A ring of 23 squares around 1/2 of a flux quantum

· · A B · · ·
· C D E F · ·
· G H ○ I J K
· L ○ ○ M N ·
· O ○ P Q · ·
R S T U V · ·
· · · · W · ·

A flux f = 1/2 threads the hole ○, and the lettered unit squares are field-free, with Neumann walls. Bound the lowest eigenvalue λ₁ of the continuum magnetic Laplacian.

Bounds, including those on the difference between two levels, are rounded outwards (lower ones down, upper ones up). Gaps and that difference come from the printed bounds.

For an upper bound, let ψ have constant modulus, and let its phase change only across the strips from the hole to the outside: L, O and T of length 1; BE, GH, MN, PQ and PU of length 2; ADH and IJK of length 3. They cross at right angles in H and P, and add like resistors, to Σ1/length = 37/6, so λ₁ ≤ π²/(23×37/6) ≤ 0.0696.

From below, split ψ into its means on the squares and a remainder, which costs at least π². That gives 1/λ₁ ≤ 1/a + 1/π², where a is the lowest level of the squares' graph Laplacian, with the phase π on ST. Less 0.0314, that matrix has these Gaussian pivots:

square | neighbours | diagonal | pivot
A | B D | 1.9686 | 1.969
B | A E | 1.9686 | 1.461
C | D G | 1.9686 | 1.969
D | A C E H | 3.9686 | 2.776
E | B D F | 2.9686 | 1.630
F | E I | 1.9686 | 1.355
G | C H L | 2.9686 | 2.313
H | D G | 1.9686 | 0.679
I | F J M | 2.9686 | 2.108
J | I K N | 2.9686 | 2.494
K | J | 0.9686 | 0.568
L | G O | 1.9686 | 1.029
M | I N Q | 2.9686 | 2.310
N | J M | 1.9686 | 0.499
O | L S | 1.9686 | 0.914
P | Q U | 1.9686 | 1.969
Q | M P V | 2.9686 | 1.261
R | S | 0.9686 | 0.969
S | O R T | 2.9686 | 0.762
T | S U | 1.9686 | 0.656
U | P T V | 2.9686 | 1.181
V | Q U W | 2.9686 | 1.034
W | V | 0.9686 | 0.0014

All 23 are positive, so a > 0.0314 and λ₁ ≥ 0.0313. On Crouzeix–Raviart triangles of diameter h:

h | edges | Liu's bound | linear Ritz | gap/Ritz | time
1 | 157 | 0.0346 | 0.0427 | 19% | 30 ms
1/2 | 590 | 0.0366 | 0.0399 | 8.3% | 60 ms
1/4 | 2284 | 0.0374 | 0.0388 | 3.6% | 0.1 s
1/8 | 8984 | 0.03783 | 0.03835 | 1.4% | 0.5 s

Given Liu's bound on a higher level, Lehmann–Goerisch with quartic elements encloses two.

f | graph bound | given | λ₁ | λ₂ | strips' bound
1/10 | 0.00148 | λ₃ ≥ 0.208 | 0.001843 to 0.001844 | 0.1376 to 0.1377 | 6π²/21275 ≤ 0.00279
1/5 | 0.00592 | λ₃ ≥ 0.235 | 0.007335 to 0.007336 | 0.1130 to 0.1131 | 24π²/21275 ≤ 0.0112
3/10 | 0.0131 | λ₃ ≥ 0.264 | 0.01633 to 0.01634 | 0.08898 to 0.08900 | 54π²/21275 ≤ 0.0251
2/5 | 0.0229 | λ₃ ≥ 0.289 | 0.02830 to 0.02831 | 0.06765 to 0.06766 | 96π²/21275 ≤ 0.0446
9/20 | 0.0282 | λ₃ ≥ 0.298 | 0.03459 to 0.03460 | 0.05900 to 0.05901 | 243π²/42550 ≤ 0.0564
1/2 | 0.0313 | λ₃ ≥ 0.301 | 0.03808 to 0.03809 | 0.05471 to 0.05473 | 6π²/851 ≤ 0.0696

At f = 1/2 they avoid crossing by 0.0166 to 0.0167, and the lower quartic state has these probabilities, in percent and uncertified:

  ·   · 5.0 5.4   ·   ·   ·
  · 3.5 4.3 5.5 6.5   ·   ·
  · 2.3 3.2   ○ 7.0 7.6 8.2
  · 0.7   ○   ○ 6.7 7.4   ·
  · 0.1   ○ 4.6 5.6   ·   ·
0.3 0.5 1.7 3.8 5.0   ·   ·
  ·   ·   ·   · 5.1   ·   ·